Quantum Max Cut on a graph with 7 vertices and 13 edges

On 7 qubits, hᵢⱼ = (1 − SWAPᵢⱼ)/2 projects on a singlet. Bound the top eigenvalue λ of Σ hᵢⱼ over the 13 edges 1–2, 1–3, 1–5, 2–3, 2–5, 3–4, 3–7, 4–5, 4–6, 4–7, 5–6, 5–7, 6–7.

Bounds are rounded outwards (lower ones down, upper ones up). Percentages come from the printed bounds, and the share of λ that the matching achieves is rounded down.

Any state's score bounds λ from below. A maximum cut, {1,2,4,7} | {3,5,6}, misses 1–2, 4–7, 5–6, and scores 10/2 as a product state. Singlets on the matching 1–5, 3–7, 4–6 leave 1/4 on the other edges, and score 3 + 10/4 = 5.5.

From above, a star of d edges has Σh ≤ (d+1)/2, so the positive parts of 2⟨h⟩ − 1 form a fractional matching. Its dual, yᵢ + yⱼ ≥ 1 with y = 1/2 on every vertex, gives λ ≤ (13 + 3.5)/2 = 8.25.

Squares of Hermitian operators are nonnegative, and expand by h² = h and {hᵢⱼ, hᵢₖ} = (hᵢⱼ + hᵢₖ − hⱼₖ)/2. Images are under the 4 symmetries generated by (4 7) and (1 2).
  (6 − 3(h₁₃ + h₂₃) − 2(h₃₄ + h₃₇))² = 36 − 16.5(h₁₃ + h₂₃) − 12(h₃₄ + h₃₇) − 4.5h₁₂ − 3(h₁₄ + h₁₇ + h₂₄ + h₂₇) − 2h₄₇, weight 12
  (6 − 2h₃₄ − 3h₄₅ − 4(h₄₆ + h₄₇))² = 36 − 9h₃₄ − 12h₄₅ − 14(h₄₆ + h₄₇) − 3h₃₅ − 4(h₃₆ + h₃₇) − 6(h₅₆ + h₅₇) − 8h₆₇, weight 4, 2 images
  (5 − 2(h₁₅ + h₂₅ + h₄₅ + h₅₇) − h₅₆)² = 25 − 9(h₁₅ + h₂₅ + h₄₅ + h₅₇) − 5h₅₆ − 2(h₁₂ + h₁₄ + h₁₇ + h₂₄ + h₂₇ + h₄₇) − (h₁₆ + h₂₆ + h₄₆ + h₆₇), weight 8
  (3 − 2(h₁₂ + h₁₅ + h₂₅))² = 9 − 6(h₁₂ + h₁₅ + h₂₅), weight 21
  (3 − 2(h₄₅ + h₄₆ + h₅₆))² = 9 − 6(h₄₅ + h₄₆ + h₅₆), weight 9, 2 images
  (3 − 2(h₄₆ + h₄₇ + h₆₇))² = 9 − 6(h₄₆ + h₄₇ + h₆₇), weight 8
The weighted sum is ≥ 0, with constant 12×36 + 2×4×36 + 8×25 + 21×9 + 2×9×9 + 8×9 = 1343. Dropping non-edges, each coefficient of −h should reach 198:
  1–2: 12×4.5 + 8×2 + 21×6 = 196, short by 2
  1–3, 2–3: 12×16.5 = 198
  1–5, 2–5: 8×9 + 21×6 = 198
  3–4, 3–7: 12×12 + 4×9 + 4×4 = 196, short by 2 each
  4–5, 5–7: 4×12 + 4×6 + 8×9 + 9×6 = 198
  4–6, 6–7: 4×14 + 4×8 + 8×1 + 9×6 + 8×6 = 198
  4–7: 12×2 + 2×4×14 + 8×2 + 8×6 = 200
  5–6: 2×4×6 + 8×5 + 2×9×6 = 196, short by 2
Since h ≤ 1, λ ≤ (1343 + 8)/198 < 6.8233.

Diagonalization certifies 6.42724 ≤ λ ≤ 6.42725. Measured from the lower end, the stars are 28% off and these squares 6.2%. At level k of a hierarchy, a semidefinite program finds the best sum of squares of degree-k polynomials in Paulis or swaps:
  Pauli level 1 (12 moments): λ ≤ 8.5001, 32% off
  swap level 1 (53 moments): λ ≤ 6.4899, 0.97% off
  Pauli level 2 (53 moments): λ ≤ 6.4372, 0.15% off
  swap level 2 (89 moments, 0.3 s): λ ≤ 6.42725, <0.001% off

Uncertified ⟨h⟩ at swap level 1 (in brackets, the top eigenstate), for one edge of each symmetry class: 0.18 (0.00) on 1–2, 0.59 (0.64) on 1–3, 0.62 (0.67) on 1–5, 0.61 (0.59) on 3–4, 0.57 (0.55) on 4–5, 0.74 (0.74) on 4–6, 0.001 (0.00) on 4–7, 0.06 (0.07) on 5–6. The relaxation puts 7.598 on the 21 pairs within {1…7}, where a total spin ≥ 1/2 allows (7 − 1)(7 + 3)/8 = 7.5. That constraint alone gives 6.4515, closing 61% of the gap.

Total spin 7/2 scores 0. For each lower total spin S, the top eigenvalue, and its bound from swap level 1 with ⟨hS²⟩ = S(S+1)⟨h⟩ imposed:
  S = 5/2, irrep [6,1], dimension 7 − 1 = 6: x/2 ≈ 3.301, where x³ − 12x² + 42x − 42 = 0; bound 3.301
  S = 3/2, irrep [5,2], dimension 21 − 7 = 14: 5.564; bound 5.565
  S = 1/2, irrep [4,3], dimension 35 − 21 = 14: 6.427; bound 6.437
Only S = 1/2 has a bound reaching λ.

By the printed squares alone, the matching achieves 5.5/6.8233 ≥ 80.6% of λ.